# A lower bound from sets of anticommuting Pauli strings: 4 electrons in 3 orbitals of the molecule [CH3][Be][CH3] with its C1–Be and Be–C3 bonds stretched to 4.45 Å

The molecule C₂H₆Be (SMILES [CH3][Be][CH3], with its heavy atoms numbered from the left), with its C1–Be and Be–C3 bonds stretched from 1.72 to 4.45 Å. We keep 4 electrons in 3 atom-centred combinations of RHF/6-31G orbitals, and freeze the other 18. They are 1 = sp(C1), 2 = s(Be), 3 = sp(C3). Only the Coulomb integrals (pp|qq) are kept, and the mean field of the others is included in h.

H = Σ h_pq E_pq + ½ Σ (pq|rs) (E_pq E_rs − δ_qr E_ps), where E_pq = a†_p↑ a_q↑ + a†_p↓ a_q↓. It is defined by these rounded integrals, in units of 10 millihartree, with h_pq = h_qp and (pq|rs) = (qp|rs) = (rs|pq). Any others are zero.
h11 = −76, h22 = −89, h33 = −76, h12 = −2, h13 = 2, h23 = −2
(11|11) = 54, (11|22) = 13, (11|33) = 8, (22|22) = 35, (22|33) = 13, (33|33) = 54

Proved bounds are rounded outwards, and the gaps between them come from the printed numbers. Means, estimates and other approximate numbers below are rounded one at a time, so a list of them can miss its exact total in the last digit, and one that shows as zero may just be small. The bounds and gains that are used to compare choices come from unrounded coefficients, so a proof with rounded ones can differ from them. Choices that are combined are tuned again together, so their gains do not simply add.

The aim is to bound the lowest energy E with two up and two down electrons from below, mainly by using which terms of H anticommute.

## Pauli strings

Give each spin orbital a qubit, and write a string as its 3 up qubits, a dot and its 3 down qubits. The Jordan–Wigner mapping turns an occupation into (1 − Z)/2, and a hop a†_p a_q + a†_q a_p into (XZ…ZX + YZ…ZY)/2, running from p to q. With fixed numbers of up and down electrons, exchanging X and Y in a half that has an even number of each, as all of ours do, leaves a string's mean unchanged, and so does exchanging the two halves, in a ground state that is even or odd under reversing all spins. So we may add up the coefficients of such equivalent strings, and later use whichever of them is convenient. Then E is the mean, in that ground state, of
−171.25 + 28 ZII·III + 45.5 IZI·III + 28 IIZ·III + 6.5 ZZI·III + 4 ZIZ·III + 13.5 ZII·ZII + 6.5 ZII·IZI + 4 ZII·IIZ + 6.5 IZZ·III + 8.75 IZI·IZI + 6.5 IZI·IIZ + 13.5 IIZ·IIZ − 4 XXI·III + 4 XZX·III − 4 IXX·III

Each string P has P² = 1, so 1 ± P = (1 ± P)²/2 is a square. Bounding every string by itself gives E ≥ −171.25 − 183.25 = −354.5.

## A trial state

H is small enough to diagonalize numerically, so we use the ground state and its energy to choose a short trial state, allowing up to nine configurations and 36 determinants in all. For an upper bound, mix these configurations, where |↑2↓⟩ means a†_1↑ a†_2↑ a†_2↓ a†_3↓ acting on the vacuum, and so on:
φ1 = |↑2↓⟩ − |↓2↑⟩
φ2 = |220⟩ + |022⟩
φ3 = |2↑↓⟩ − |2↓↑⟩ + |↑↓2⟩ − |↓↑2⟩
The determinant |↑2↓⟩ has the energy −76 − 2·89 − 76 + 35 + 2·13 + 8 + 2·13 = −235. By the Slater–Condon rules, the lower triangle of ⟨φi|H + 235|φj⟩ is
φ1: 0
φ2: 8, 92
φ3: 8, −8, 100
Take ψ = 10 φ1 − φ2 − φ3. Then ⟨ψ|H + 235|ψ⟩ = −144 and ⟨ψ|ψ⟩ = 206, so E ≤ −235 − 144/206 ≤ −235.69.

## Using the numbers of electrons

A term c P wastes |c| + c ⟨P⟩, which we work out, like the later slacks and sums of squares, from unrounded means. In ψ, the strings with only Z waste about 108.5, and the others waste 10.3. But the numbers of electrons are fixed, so
M↑ = 1 + ZII·III + IZI·III + IIZ·III
is zero. So we can add ½ (M B + B M) for any B, which is the product M B without the pairs of strings that anticommute. Each string in B adds its coefficient to all its products with a single Z, so it can reduce several of them at once. We can also subtract a product (1 ± P)(1 ± P′) of commuting strings, which is a square, and wastes little if one factor nearly vanishes in ψ. We let B have a constant, each single Z and each hop with a nonzero (pq|rr), and allow every product in which P and P′ are single Z, or are ZZ that share a Z. We expect good multiples to cancel the strings whose signs are wrong for ψ, and to leave large ones with the right sign, as the next step will need those. To find the multiples, we don't use ψ, but look ahead, and tune them for a high bound together with sets of anticommuting strings of any size, with a small penalty on the products. We keep those multiples throughout, though others may suit single strings or pairs better. With multiples that were tuned numerically, together with anticommuting sets, adding
M↑ (−24.75 − 1.25 ZII·III − 5.25 IZI·III − 1.25 IIZ·III − 2 III·ZII − 4.5 III·IZI − 2 III·IIZ)
and subtracting
4.25(1 + IZI·III)(1 + III·IZI)
leaves the constant −208 and these strings.

| string | coefficient | mean in ψ |
| --- | --- | --- |
| IZI·III | 2.5 | −0.98 |
| ZIZ·III | 1.5 | −0.98 |
| ZII·ZII | 11.5 | −0.96 |
| IIZ·IIZ | 11.5 | −0.96 |
| XXI·III | −4 | 0.11 |
| XZX·III | 4 | −0.20 |
| IXX·III | −4 | 0.11 |

The product wastes about 0.0. Now the strings with only Z waste about 1.0 and the others 10.3, and bounding each by itself gives E ≥ −208 − 39 = −247.

## Pairs of anticommuting strings

Two strings anticommute when the number of places at which they have different letters, neither of them I, is odd. If all the strings in A = Σ c P anticommute with each other, their cross terms cancel and A² = Σ c². So for any r ≥ √(Σ c²), r + A ≥ (r + A)²/2r ≥ 0, and the whole set costs r in place of Σ |c|. We take r to be that root, rounded up. A small term x that joins a large term z then adds only about x²/2z. So we expect a string whose mean is small to do best with a partner that is large and already has the right sign. A large string can be divided among several sets, and it is best divided in proportion to the sizes of its partners.

Searching numerically through the eleven inequivalent pairs for the best bound, and then dropping any that add little, gives these.

| set | r | slack in ψ |
| --- | --- | --- |
| 11.5 ZII·ZII − 4 XXI·III | 12.18 | 0.70 |
| 7.7 IIZ·IIZ + 4 XZX·III | 8.68 | 0.46 |
| 3.8 IIZ·IIZ − 1.9 IXX·III | 4.25 | 0.39 |
| 2.5 IZI·III − 1.3 IYY·III | 2.82 | 0.23 |
| 1.5 ZIZ·III − 0.8 IYY·III | 1.7 | 0.14 |

Hence E ≥ −208 − 12.18 − 8.68 − 4.25 − 2.82 − 1.7 = −237.63.

## Larger sets

The same square shows that the means of anticommuting strings obey the uncertainty relation Σ ⟨P⟩² ≤ 1. The bound above, with its best shares, would be reached if each string had the mean −c/r of its set, or ±1 outside any set. A larger set can help only if those means break the relation. Repeat the numerical search, with sets of any size. Its result includes three larger sets. The table has those, and for comparison one random set, cut to its three largest strings. The last column is what each would add alone to the pairs' bound (computed, not proved).

| source | strings | means that reach the bound | their sum of squares | the same sum in ψ | gain |
| --- | --- | --- | --- | --- | --- |
| the search | ZII·ZII, XXI·III, XZX·III | −0.94, 0.33, −0.46 | 1.21 | 0.98 | 0.8 |
| the search | IIZ·IIZ, XZX·III, IXX·III | −0.89, −0.46, 0.46 | 1.21 | 0.98 | 0.8 |
| the search | IZI·III, XXI·III, IYY·III | −0.89, 0.33, 0.46 | 1.11 | 0.98 | 0.1 |
| random | ZIZ·III, XXI·III, IYY·III | −0.89, 0.33, 0.46 | 1.11 | 0.98 | 0.1 |

In full, that search gives these sets.

| set | r | slack in ψ |
| --- | --- | --- |
| 11.5 ZII·ZII − 3.3 XXI·III + 2 XZX·III | 12.14 | 0.33 |
| 11.5 IIZ·IIZ + 2 XZX·III − 3.3 IXX·III | 12.14 | 0.33 |
| 2.5 IZI·III − 0.7 XXI·III − 0.7 IYY·III | 2.69 | 0.09 |

That leaves, outside any set,
1.5 ZIZ·III
whose sizes add up to 1.5, with a slack of about 0.03 in ψ.
Hence E ≥ −208 − 12.14 − 12.14 − 2.69 − 1.5 = −236.47.

## Result

So −236.47 ≤ E ≤ −235.69 is proved for this Hamiltonian. The window is 0.78 wide (about 7.8 millihartree). Diagonalizing in floating point gives E ≈ −235.71, which isn't part of the proof.

# The same method for one C=C bond of the molecule O=C=C(F)F

The molecule C₂F₂O (SMILES O=C=C(F)F, with its heavy atoms numbered from the left). Bond lengths in Å: C2–C3 1.31. We keep 4 electrons in 4 atom-centred combinations of RHF/6-31G orbitals, and freeze the other 34. They are 1 = sp(C2→C3), 2 = sp(C3→C2), 3 = p(C2), 4 = p(C3). Only the Coulomb integrals (pp|qq) and the larger exchange integrals (pq|pq) are kept, and the mean field of the others is included in h.

H = Σ h_pq E_pq + ½ Σ (pq|rs) (E_pq E_rs − δ_qr E_ps), where E_pq = a†_p↑ a_q↑ + a†_p↓ a_q↓. It is defined by these rounded integrals, in units of 10 millihartree, with h_pq = h_qp and (pq|rs) = (qp|rs) = (rs|pq). Any others are zero.
h11 = −215, h22 = −211, h33 = −176, h44 = −187, h12 = −69, h13 = −3, h24 = 2, h34 = −20
(11|11) = 86, (11|22) = 57, (11|33) = 63, (11|44) = 42, (22|22) = 86, (22|33) = 41, (22|44) = 64, (33|33) = 61, (33|44) = 34, (44|44) = 63
(13|13) = 9, (24|24) = 8

The aim is to bound the lowest energy E with two up and two down electrons from below, mainly by using which terms of H anticommute.

## Pauli strings

Give each spin orbital a qubit, and write a string as its 4 up qubits, a dot and its 4 down qubits. With fixed numbers of up and down electrons, exchanging X and Y in a half that has an even number of each, as all of ours do, leaves a string's mean unchanged, and so does exchanging the two halves, in a ground state that is even or odd under reversing all spins. So we may add up the coefficients of such equivalent strings, and later use whichever of them is convenient. Then E is the mean, in that ground state, of
−422.5 + 14.5 ZIII·IIII + 10 IZII·IIII + 12 IIZI·IIII + 19.5 IIIZ·IIII + 28.5 ZZII·IIII + 27 ZIZI·IIII + 21 ZIIZ·IIII + 21.5 ZIII·ZIII + 28.5 ZIII·IZII + 31.5 ZIII·IIZI + 21 ZIII·IIIZ + 20.5 IZZI·IIII + 28 IZIZ·IIII + 21.5 IZII·IZII + 20.5 IZII·IIZI + 32 IZII·IIIZ + 17 IIZZ·IIII + 15.25 IIZI·IIZI + 17 IIZI·IIIZ + 15.75 IIIZ·IIIZ − 138 XXII·IIII − 6 XZXI·IIII + 4 IXZX·IIII − 40 IIXX·IIII + 9 XZXI·XZXI + 8 IXZX·IXZX

Bounding every string by itself gives E ≥ −422.5 − 627.5 = −1050.

## A trial state

H is small enough to diagonalize numerically, so we use the ground state and its energy to choose a short trial state, allowing up to nine configurations and 36 determinants in all. For an upper bound, mix these configurations, where |20↑↓⟩ means a†_1↑ a†_1↓ a†_3↑ a†_4↓ acting on the vacuum, and so on:
φ1 = |↑↓↑↓⟩ − |↑↓↓↑⟩ − |↓↑↑↓⟩ + |↓↑↓↑⟩
φ2 = |20↑↓⟩ − |20↓↑⟩
φ3 = |02↑↓⟩ − |02↓↑⟩
φ4 = |↑↓02⟩ − |↓↑02⟩
φ5 = |2002⟩
φ6 = |0202⟩
φ7 = |↑↓20⟩ − |↓↑20⟩
φ8 = |0220⟩
φ9 = |2020⟩
The determinant |↑↓↑↓⟩ has the energy −215 − 211 − 176 − 187 + 57 + 63 + 42 + 41 + 64 + 34 − 9 − 8 = −505. By the Slater–Condon rules, the lower triangle of ⟨φi|H + 505|φj⟩ is
φ1: 34
φ2: −276, 66
φ3: −276, 0, 84
φ4: −80, 0, 0, 58
φ5: 0, −40, 0, −138, 18
φ6: 0, 0, −40, −138, 0, 98
φ7: −80, 0, 0, 0, 0, 0, 88
φ8: 0, 0, −40, 0, 0, 0, −138, 42
φ9: 0, −40, 0, 0, 0, 0, −138, 0, 104
Take ψ = 20 φ1 + 19 φ2 + 17 φ3 + 17 φ4 + 19 φ5 + 12 φ6 + 13 φ7 + 13 φ8 + 10 φ9. Then ⟨ψ|H + 505|ψ⟩ = −668052 and ⟨ψ|ψ⟩ = 4590, so E ≤ −505 − 668052/4590 ≤ −650.54.

## Using the numbers of electrons

A term c P wastes |c| + c ⟨P⟩, which we work out, like the later slacks and sums of squares, from unrounded means. In ψ, the strings with only Z waste about 368.6, because they can't all take their best signs at once, and the others waste 30.8. But the numbers of electrons are fixed, so
M↑ = ZIII·IIII + IZII·IIII + IIZI·IIII + IIIZ·IIII
is zero. So we can add ½ (M B + B M) for any B, which is the product M B without the pairs of strings that anticommute. With multiples that were tuned numerically, together with anticommuting sets, adding
M↑ (−14.5 − 15 ZIII·IIII − 13.5 IZII·IIII − 7 IIZI·IIII − 10 IIIZ·IIII − 16.25 IIII·ZIII − 21.5 IIII·IZII − 9.25 IIII·IIZI − 9.5 IIII·IIIZ)
and subtracting
1.25(1 − IIZI·IIII)(1 − IIII·IIZI) + 1.75(1 + ZIZI·IIII)(1 + ZIII·IIZI) + (1 + IZIZ·IIII)(1 + IZII·IIIZ)
leaves the constant −472 and these strings.

| string | coefficient | mean in ψ |
| --- | --- | --- |
| IZII·IIII | −4.5 | 0.06 |
| IIIZ·IIII | 5 | −0.10 |
| ZIZI·IIII | 3.25 | −0.06 |
| ZIIZ·IIII | −4 | 0.06 |
| ZIII·ZIII | 5.25 | −0.10 |
| ZIII·IZII | −9.25 | 0.10 |
| ZIII·IIZI | 4.25 | −0.06 |
| ZIII·IIIZ | −4.75 | 0.06 |
| IZIZ·IIII | 3.5 | −0.06 |
| IZII·IIZI | −10.25 | 0.06 |
| IIZI·IIZI | 3 | −0.26 |
| IIZI·IIIZ | −1.75 | 0.26 |
| IIIZ·IIIZ | 5.25 | −0.26 |
| XXII·IIII | −138 | 0.99 |
| XZXI·IIII | −6 | 0.00 |
| IXZX·IIII | 4 | 0.00 |
| IIXX·IIII | −40 | 0.95 |
| XZXI·XZXI | 9 | 0.00 |
| IXZX·IXZX | 8 | 0.00 |

The products waste about 2.3. Now the strings with only Z waste about 57.3 and the others 30.8, and bounding each by itself gives E ≥ −472 − 269 = −741.

## Pairs of anticommuting strings

Searching numerically through the 55 inequivalent pairs for the best bound, and then dropping any that add little, gives these.

| set | r | slack in ψ |
| --- | --- | --- |
| −4.5 IZII·IIII − 9.9 XXII·IIII | 10.88 | 0.82 |
| −4 ZIIZ·IIII − 8.8 XXII·IIII | 9.67 | 0.73 |
| 5.25 ZIII·ZIII − 11.5 XXII·IIII | 12.65 | 0.79 |
| −9.25 ZIII·IZII − 20.3 XXII·IIII | 22.31 | 1.38 |
| 4.25 ZIII·IIZI − 9.3 XXII·IIII | 10.23 | 0.78 |
| −4.75 ZIII·IIIZ − 10.4 XXII·IIII | 11.44 | 0.88 |
| 3.5 IZIZ·IIII − 7.7 XXII·IIII | 8.46 | 0.64 |
| −10.25 IZII·IIZI − 22.7 XXII·IIII | 24.91 | 1.86 |
| 5 IIIZ·IIII − 7.1 IIXX·IIII | 8.69 | 1.44 |
| 3.25 ZIZI·IIII − 4.6 IIXX·IIII | 5.64 | 1.08 |
| 5.25 IIIZ·IIIZ − 7.4 IIXX·IIII | 9.08 | 0.68 |
| 4 IXZX·IIII − 5.7 IIXX·IIII | 6.97 | 1.57 |
| 3 IIZI·IIZI − 4.2 IIYY·IIII | 5.17 | 0.40 |
| −1.75 IIZI·IIIZ − 2.5 IIYY·IIII | 3.06 | 0.23 |
| −6 XZXI·IIII − 8.5 IIYY·IIII | 10.41 | 2.35 |
| −19.8 XXII·IIII + 9 XZXI·XZXI | 21.75 | 2.20 |
| −17.6 XXII·IIII + 8 IYZY·IXZX | 19.34 | 1.96 |

Hence E ≥ −472 − 10.88 − 9.67 − 12.65 − 22.31 − 10.23 − 11.44 − 8.46 − 24.91 − 8.69 − 5.64 − 9.08 − 6.97 − 5.17 − 3.06 − 10.41 − 21.75 − 19.34 = −672.66.

## Larger sets

Repeat the numerical search, with sets of any size. Its result includes eleven larger sets. The table has the three with the largest r, and for comparison four random sets, cut to their three largest strings. The last column is what each would add alone to the pairs' bound (computed, not proved).

| source | strings | means that reach the bound | their sum of squares | the same sum in ψ | gain |
| --- | --- | --- | --- | --- | --- |
| the search | IZII·IIZI, XXII·IIII, XZXI·XZXI | 0.41, 0.91, −0.41 | 1.17 | 0.98 | 2.2 |
| the search | ZIII·IZII, XXII·IIII, XZXI·XZXI | 0.41, 0.91, −0.41 | 1.17 | 0.98 | 2.1 |
| the search | ZIII·ZIII, XXII·IIII, XZXI·IIII | −0.41, 0.91, 0.58 | 1.33 | 0.98 | 2.1 |
| random | IIIZ·IIII, IXZX·IIII, IIXX·IIII | −0.58, −0.58, 0.82 | 1.33 | 0.91 | 1.5 |
| random | ZIIZ·IIII, IIXX·IIII, IXZX·IXZX | 0.41, 0.82, −0.41 | 1.01 | 0.90 | 0.0 |
| random | ZIII·IIZI, XXII·IIII, XZXI·IIII | −0.41, 0.91, 0.58 | 1.33 | 0.98 | 1.9 |
| random | IZII·IIZI, IIII·IIXX, IXZX·IXZX | 0.41, 0.82, −0.41 | 1.01 | 0.90 | 0.0 |

In full, that search gives these sets.

| set | r | slack in ψ |
| --- | --- | --- |
| 3.25 ZIZI·IIII − 8.4 XXII·IIII | 9.01 | 0.51 |
| 3.5 IZIZ·IIII − 9 XXII·IIII | 9.66 | 0.56 |
| 5.25 ZIII·ZIII − 15 XXII·IIII − 2.5 XZXI·IIII | 16.09 | 0.77 |
| 4.25 ZIII·IIZI − 12.2 XXII·IIII − 2.1 XZXI·IIII | 13.09 | 0.78 |
| −4 ZIIZ·IIII − 11.3 XXII·IIII + 1.8 IYZY·IIII | 12.13 | 0.72 |
| 5.25 IIIZ·IIIZ + 2.2 IXZX·IIII − 13.8 IIXX·IIII | 14.93 | 0.46 |
| 3 IIZI·IIZI − 1.4 XZXI·IIII − 8 IIYY·IIII | 8.66 | 0.28 |
| −9.25 ZIII·IZII − 26.2 XXII·IIII + 4.3 XZXI·XZXI | 28.12 | 1.36 |
| −10.25 IZII·IIZI − 29.1 XXII·IIII + 4.7 XZXI·XZXI | 31.21 | 1.84 |
| 5 IIIZ·IIII − 13.5 IIXX·IIII + 2.4 IXZX·IXZX | 14.6 | 1.28 |
| −1.75 IIZI·IIIZ − 4.7 IIXX·IIII + 0.8 IXZX·IXZX | 5.08 | 0.16 |
| −4.5 IZII·IIII − 13 XXII·IIII + 2.3 IYZY·IXZX | 13.95 | 0.83 |
| −4.75 ZIII·IIIZ − 13.8 XXII·IIII + 2.5 IYZY·IXZX | 14.81 | 0.89 |

Hence E ≥ −472 − 9.01 − 9.66 − 16.09 − 13.09 − 12.13 − 14.93 − 8.66 − 28.12 − 31.21 − 14.6 − 5.08 − 13.95 − 14.81 = −663.34.

## Result

So −663.34 ≤ E ≤ −650.54 is proved for this Hamiltonian. The window is 12.80 wide (about 128 millihartree). Diagonalizing in floating point gives E ≈ −651.43, which isn't part of the proof.

# The same method for one O–F σ bond and three lone pairs of hypofluorous acid with its O–F bond stretched to 2.30 Å

Hypofluorous acid (FHO, SMILES OF), with its O–F bond stretched from 1.39 to 2.30 Å. It lies in the xy plane. We keep 8 electrons in 5 atom-centred combinations of RHF/6-31G* orbitals, and freeze the other 10. They are 1 = s(F), 2 = p(F), 3 = pz(F), 4 = p(O→F), 5 = p(F→O). Only the Coulomb integrals (pp|qq) and the larger exchange integrals (pq|pq) are kept, and the mean field of the others is included in h.

H = Σ h_pq E_pq + ½ Σ (pq|rs) (E_pq E_rs − δ_qr E_ps), where E_pq = a†_p↑ a_q↑ + a†_p↓ a_q↓. It is defined by these rounded integrals, in units of 10 millihartree, with h_pq = h_qp and (pq|rs) = (qp|rs) = (rs|pq). Any others are zero.
h11 = −668, h22 = −587, h33 = −587, h44 = −231, h55 = −577, h14 = −6, h15 = −8, h45 = −5
(11|11) = 91, (11|22) = 87, (11|33) = 87, (11|44) = 24, (11|55) = 85, (22|22) = 91, (22|33) = 82, (22|44) = 24, (22|55) = 81, (33|33) = 91, (33|44) = 24, (33|55) = 81, (44|44) = 78, (44|55) = 27, (55|55) = 88
(12|12) = 18, (13|13) = 18, (15|15) = 17, (23|23) = 5, (25|25) = 4, (35|35) = 4

The aim is to bound the lowest energy E with four up and four down electrons from below, mainly by using which terms of H anticommute.

## Pauli strings

Give each spin orbital a qubit, and write a string as its 5 up qubits, a dot and its 5 down qubits. With fixed numbers of up and down electrons, exchanging X and Y in a half that has an even number of each, as all of ours do, leaves a string's mean unchanged, and so does exchanging the two halves, in a ground state that is even or odd under reversing all spins. So we may add up the coefficients of such equivalent strings, and later use whichever of them is convenient. Then E is the mean, in that ground state, of
−1971.25 + 366 ZIIII·IIIII + 281 IZIII·IIIII + 281 IIZII·IIIII + 93 IIIZI·IIIII + 271.5 IIIIZ·IIIII + 34.5 ZZIII·IIIII + 34.5 ZIZII·IIIII + 12 ZIIZI·IIIII + 34 ZIIIZ·IIIII + 22.75 ZIIII·ZIIII + 43.5 ZIIII·IZIII + 43.5 ZIIII·IIZII + 12 ZIIII·IIIZI + 42.5 ZIIII·IIIIZ + 38.5 IZZII·IIIII + 12 IZIZI·IIIII + 38.5 IZIIZ·IIIII + 22.75 IZIII·IZIII + 41 IZIII·IIZII + 12 IZIII·IIIZI + 40.5 IZIII·IIIIZ + 12 IIZZI·IIIII + 38.5 IIZIZ·IIIII + 22.75 IIZII·IIZII + 12 IIZII·IIIZI + 40.5 IIZII·IIIIZ + 13.5 IIIZZ·IIIII + 19.5 IIIZI·IIIZI + 13.5 IIIZI·IIIIZ + 22 IIIIZ·IIIIZ − 12 XZZXI·IIIII − 16 XZZZX·IIIII − 10 IIIXX·IIIII + 18 XXIII·XXIII + 18 XZXII·XZXII + 17 XZZZX·XZZZX + 5 IXXII·IXXII + 4 IXZZX·IXZZX + 4 IIXZX·IIXZX

Bounding every string by itself gives E ≥ −1971.25 − 2075.25 = −4046.5.

## A trial state

H is small enough to diagonalize numerically, so we use the ground state and its energy to choose a short trial state, allowing up to nine configurations and 36 determinants in all. For an upper bound, mix these configurations, where |222↑↓⟩ means a†_1↑ a†_1↓ a†_2↑ a†_2↓ a†_3↑ a†_3↓ a†_4↑ a†_5↓ acting on the vacuum, and so on:
φ1 = |222↑↓⟩ − |222↓↑⟩
φ2 = |22202⟩
φ3 = |22220⟩
φ4 = |↑22↓2⟩ − |↓22↑2⟩
The determinant |222↑↓⟩ has the energy −2·668 − 2·587 − 2·587 − 231 − 577 + 91 + 91 + 91 + 4·87 + 4·87 + 2·24 + 2·85 + 4·82 + 2·24 + 2·81 + 2·24 + 2·81 + 27 − 2·18 − 2·18 − 17 − 2·5 − 4 − 4 = −2637. By the Slater–Condon rules, the lower triangle of ⟨φi|H + 2637|φj⟩ is
φ1: 0
φ2: −10, 40
φ3: −10, 0, 72
φ4: 16, −12, 0, 190
Take ψ = 50 φ1 + 11 φ2 + 7 φ3 − 3 φ4. Then ⟨ψ|H + 2637|ψ⟩ = −11930 and ⟨ψ|ψ⟩ = 5188, so E ≤ −2637 − 11930/5188 ≤ −2639.29.

## Using the numbers of electrons

A term c P wastes |c| + c ⟨P⟩, which we work out, like the later slacks and sums of squares, from unrounded means. In ψ, the strings with only Z waste about 1307.4, and the others waste 99.8. But the numbers of electrons are fixed, so
M↑ = 3 + ZIIII·IIIII + IZIII·IIIII + IIZII·IIIII + IIIZI·IIIII + IIIIZ·IIIII
is zero. So we can add ½ (M B + B M) for any B, which is the product M B without the pairs of strings that anticommute. With multiples that were tuned numerically, together with anticommuting sets, adding
M↑ (−150.25 − 15.25 ZIIII·IIIII − 19.25 IZIII·IIIII − 19.25 IIZII·IIIII + 7.5 IIIZI·IIIII − 18.75 IIIIZ·IIIII − 23.5 IIIII·ZIIII − 20.75 IIIII·IZIII − 20.75 IIIII·IIZII + 7.75 IIIII·IIIZI − 19.75 IIIII·IIIIZ)
and subtracting
0.5(1 + ZIIII·IIIII)(1 + IIIZI·IIIII) + 0.75(1 + ZIIII·IIIII)(1 + IIIII·ZIIII) + 2.5(1 + ZIIII·IIIII)(1 − IIIII·IIIZI) + 0.5(1 + IZIII·IIIII)(1 + IIIIZ·IIIII) + 2(1 + IZIII·IIIII)(1 + IIIII·IZIII) + 0.5(1 + IIZII·IIIII)(1 + IIIIZ·IIIII) + 2(1 + IIZII·IIIII)(1 + IIIII·IIZII) + 4.75(1 − IIIZI·IIIII)(1 − IIIII·IIIZI) + 2.25(1 + IIIIZ·IIIII)(1 + IIIII·IIIIZ) + 1.5(1 + ZIIZI·IIIII)(1 − ZIIII·ZIIII) + 0.75(1 + ZIIZI·IIIII)(1 − ZIIII·IZIII) + 0.75(1 + ZIIZI·IIIII)(1 − ZIIII·IIZII) + 0.5(1 + ZIIZI·IIIII)(1 + ZIIII·IIIZI) + 0.25(1 + ZIIZI·IIIII)(1 − ZIIII·IIIIZ) + 0.5(1 − ZIIII·IIIZI)(1 − ZIIII·IIIIZ) + 0.25(1 + IZIZI·IIIII)(1 − IZIII·IIZII) + 0.25(1 − IZIII·IIZII)(1 − IZIII·IIIZI) + 1.75(1 + IIIZZ·IIIII)(1 + IIIZI·IIIZI)
leaves the constant −2509.25 and these strings.

| string | coefficient | mean in ψ |
| --- | --- | --- |
| ZIIII·IIIII | 95 | −1.00 |
| IZIII·IIIII | 6.25 | −1.00 |
| IIZII·IIIII | 6.25 | −1.00 |
| IIIIZ·IIIII | 0.25 | −0.02 |
| ZIIII·IIIZI | 0.25 | −0.01 |
| IIIZI·IIIZI | 20.25 | −0.93 |
| XZZXI·IIIII | −12 | −0.01 |
| XZZZX·IIIII | −16 | 0.06 |
| IIIXX·IIIII | −10 | 0.35 |
| XXIII·XXIII | 18 | 0.00 |
| XZXII·XZXII | 18 | 0.00 |
| XZZZX·XZZZX | 17 | 0.00 |
| IXXII·IXXII | 5 | 0.00 |
| IXZZX·IXZZX | 4 | 0.00 |
| IIXZX·IIXZX | 4 | 0.00 |

The products waste about 0.3. Now the strings with only Z waste about 2.1 and the others 99.8, and bounding each by itself gives E ≥ −2509.25 − 232.25 = −2741.5.

## Pairs of anticommuting strings

Searching numerically through the 49 inequivalent pairs for the best bound, and then dropping any that add little, gives these.

| set | r | slack in ψ |
| --- | --- | --- |
| 7.6 ZIIII·IIIII − 6 XZZXI·IIIII | 9.69 | 2.19 |
| 7.6 IIIZI·IIIZI − 6 XZZXI·IIIII | 9.69 | 2.66 |
| 20.3 ZIIII·IIIII − 16 XZZZX·IIIII | 25.85 | 4.70 |
| 12.65 IIIZI·IIIZI − 10 IIIYY·IIIII | 16.13 | 0.84 |
| 22.8 ZIIII·IIIII + 18 XXIII·XXIII | 29.05 | 6.33 |
| 22.8 ZIIII·IIIII + 18 XZXII·YZYII | 29.05 | 6.33 |
| 21.5 ZIIII·IIIII + 17 XZZZX·YZZZY | 27.41 | 5.98 |
| 6.25 IIZII·IIIII + 3 IXXII·IYYII | 6.94 | 0.69 |
| 6.25 IZIII·IIIII + 4 IXZZX·IYZZY | 7.43 | 1.18 |
| 2 IXXII·IXXII + 4 IIXZX·IIYZY | 4.48 | 4.48 |

That leaves, outside any set,
0.25 IIIIZ·IIIII + 0.25 ZIIII·IIIZI
whose sizes add up to 0.5, with a slack of about 0.49 in ψ.
Hence E ≥ −2509.25 − 9.69 − 9.69 − 25.85 − 16.13 − 29.05 − 29.05 − 27.41 − 6.94 − 7.43 − 4.48 − 0.5 = −2675.47.

## Larger sets

Repeat the numerical search, with sets of any size. Its result includes five larger sets. The table has the three with the largest r, and for comparison four random sets, cut to their three largest strings. The last column is what each would add alone to the pairs' bound (computed, not proved).

| source | strings | means that reach the bound | their sum of squares | the same sum in ψ | gain |
| --- | --- | --- | --- | --- | --- |
| the search | ZIIII·IIIII, XZZXI·IIIII, XZZZX·IIIII, XXIII·XXIII, XZXII·YZYII | −0.78, 0.62, 0.62, −0.62, −0.62 | 2.15 | 1.00 | 17.2 |
| the search | ZIIII·IIIII, XZZXI·IIIII, XZXII·XZXII, XZZZX·YZZZY | −0.78, 0.62, −0.62, −0.62 | 1.77 | 0.99 | 11.1 |
| the search | IIIZI·IIIZI, XZZXI·IIIII, IIIYY·IIIII | −0.78, 0.62, 0.62 | 1.38 | 0.99 | 3.9 |
| random | ZIIII·IIIII, XZXII·XZXII, YZZZY·XZZZX | −0.78, −0.62, −0.62 | 1.38 | 0.99 | 6.1 |
| random | IIZII·IIIII, XZXII·XZXII, IIXZX·IIYZY | −0.90, −0.62, −0.90 | 2.00 | 1.00 | 1.5 |
| random | ZIIII·IIIZI, IIIII·XZZXI, IIIII·IIIYY | −1.00, 0.62, 0.62 | 1.77 | 0.12 | 0.1 |
| random | XZZZX·IIIII, XZXII·XZXII, IIXZX·IIYZY | 0.62, −0.62, −0.90 | 1.58 | 0.00 | 1.3 |

In full, that search gives these sets.

| set | r | slack in ψ |
| --- | --- | --- |
| 20.25 IIIZI·IIIZI − 2.1 XZZXI·IIIII − 10 IIIYY·IIIII | 22.69 | 0.32 |
| 55.7 ZIIII·IIIII − 5.8 XZZXI·IIIII − 16 XZZZX·IIIII + 18 XXIII·XXIII + 10.6 XZXII·YZYII | 61.88 | 5.52 |
| 39.3 ZIIII·IIIII − 4.1 XZZXI·IIIII + 7.4 XZXII·XZXII + 17 XZZZX·YZZZY | 43.65 | 4.54 |
| 6.25 IZIII·IIIII + 2.5 IXXII·IXXII + 4 IXZZX·IYZZY | 7.84 | 1.59 |
| 6.25 IIZII·IIIII + 2.5 IXXII·IXXII + 4 IIXZX·IIYZY | 7.84 | 1.59 |

That leaves, outside any set,
0.25 IIIIZ·IIIII + 0.25 ZIIII·IIIZI
whose sizes add up to 0.5, with a slack of about 0.49 in ψ.
Hence E ≥ −2509.25 − 22.69 − 61.88 − 43.65 − 7.84 − 7.84 − 0.5 = −2653.65.

## Result

So −2653.65 ≤ E ≤ −2639.29 is proved for this Hamiltonian. The window is 14.36 wide (about 144 millihartree). Diagonalizing in floating point gives E ≈ −2639.44, which isn't part of the proof.